The vertical singlet–triplet gap of 1H-tetrazole, by partitioning

1H-Tetrazole, CH₂N₄, is the planar ring NH–N–N–N–CH, numbered 1 to 5 in that order. The ring atoms lie on a circle in the yz plane, with z pointing from its centre to N1 and numbers increasing from +z towards +y, and outside bonds are radial. It has N1–N2 = 1.33, N2–N3 = 1.29, N3–N4 = 1.36, N4–C5 = 1.31, C5–N1 = 1.36, N–H = 1.01 and C–H = 1.09 Å. Ĥ is the Coulomb Hamiltonian of 6 π electrons (30 more are frozen) in 5 orbitals: π₁² π₂² π₃² of Hartree–Fock (RHF) in cc-pVDZ, and the 2 virtual π combinations closest to the STO-3G space. Its rounded integrals define a finite-basis problem, not the continuum one. Energies are in mEh, with totals counted from E(RHF) = −256.773 Eh. The Fock levels are π₁ −675 (35% on N1), π₂ −454 (43% on N1), π₃ −413 (34% each on C5 and N2), π₄ 208 (39% on N2) and π₅ 269 (40% on N4). Percentages are uncertified weights of orbitals on atoms and, below, of vectors in excitations i → a of the RHF determinant (only the largest are listed). The active orbitals are then relaxed to minimize the mean energy of the two states below (CASSCF), and keep their names.

Bound G = E(triplet) − E(singlet) between the lowest states of each spin in these orbitals (labels in Cs), from growing sets of perturbatively selected configurations. Bounds are rounded outwards. Widths are taken from the printed bounds; other table entries, intermediate steps and diagnostics use unrounded values.

As an exception, the bounds on G come from the printed bounds on the two energies. The Ritz bound U is rounded up.

Each set starts from the heaviest configuration in its spin's lowest state, as found by an untimed diagonalization. The kept configurations give a Ritz bound U, with residual r. Replacing Ĥ's block among the others by anything smaller gives a lower bound, as a small Schur complement. Two choices are a flat floor q, and a scaled diagonal U + κ(D − U), with D each configuration's mean energy. The best q and κ are found from that whole block, and proved by Cholesky factorizations. For small r, the scaled bound is usually about U − e₂/κ, where e₂ = Σr²/(D − U) is the second-order correction.

The singlet (50 ¹A′ states) starts from RHF's occupations. Its largest second-order terms are 11.8 (π₃² → π₄²), 10.8 (π₂ π₃ → π₄ π₅) and 9.58 (π₃² → π₅²). With a residual norm of 229.74 and q = 217, the flat bound is 109.93 − √(107.07² + 229.74²) ≈ −143.6.
kept | ms | U | ‖r‖ | q | flat bound | e₂ | κ | scaled bound | state that limits κ
1 | 6 | 2.9 | 230 | 217 | −143.6 | 62.9 | 0.36 | −120.4 | 24% π₂ → π₄
2 | 5 | −8.7 | 214 | 223 | −136.4 | 50.9 | 0.39 | −109.8 | 32% π₂ → π₄
5 | 5 | −25.1 | 181 | 264 | −114.0 | 33.2 | 0.48 | −87.0 | 33% π₂ → π₄
9 | 5 | −41.5 | 137 | 286 | −94.5 | 17.2 | 0.54 | −73.0 | 38% π₂ → π₄
15 | 5 | −54.5 | 92.0 | 312 | −79.4 | 6.94 | 0.60 | −66.8 | 45% π₂ → π₄
22 | 6 | −60.9 | 43.9 | 400 | −65.6 | 1.31 | 0.69 | −63.0 | 20% π₃² → π₄ π₅
With 15 kept, the scaled bound is 4.4 under the uncertified −62.400, and the flat one 17. Plain U − e₂ is no bound: with 1 kept it gives −60.0, above that −62.400.

The triplet (45 ³A′ states) starts from π₃ → π₄. Left outside is a state that is 43% π₃ → π₅, too low for a useful κ. With a residual norm of 188.76 and q = 170, the flat bound is 187.29 − √(17.29² + 188.76²) ≈ −2.3.
kept | ms | U | ‖r‖ | q | flat bound | e₂ | κ | scaled bound | state that limits κ
1 | 3 | 204.6 | 189 | 170 | −2.3 | – | – | – | 43% π₃ → π₅
2 | 3 | 193.8 | 192 | 194 | 1.8 | – | – | – | 67% π₃ → π₅
4 | 6 | 172.1 | 174 | 212 | 15.4 | 48.5 | 0.22 | 59.5 | 53% π₃ → π₅
8 | 4 | 157.3 | 160 | 231 | 29.6 | 29.3 | 0.35 | 89.0 | 72% π₃ → π₅
15 | 3 | 135.3 | 96.2 | 234 | 58.9 | 10.8 | 0.42 | 108.3 | 69% π₃ → π₅
20 | 3 | 129.7 | 79.6 | 239 | 74.5 | 6.43 | 0.47 | 115.1 | 72% π₃ → π₅
With 15 kept, the scaled bound is 14 under the uncertified 122.583, and the flat one 64. Plain U − e₂ is no bound: with 4 kept it gives 123.6, above that 122.583. Ignoring the signs outside the kept 15, as Gershgorin's discs do, would cut κ from 0.42 to 0.08.

Row by row, with the better lower bound, G lies in [−5.2, 325.0], [10.5, 303.6], [84.6, 259.1], [130.5, 230.3], [162.8, 202.1] and [176.0, 192.7]. The last is [4.78, 5.25] eV, with a width of 9.0% of the uncertified |G| = 185.0 mEh. In this space the singlet is lower, as row 2 is the first to show.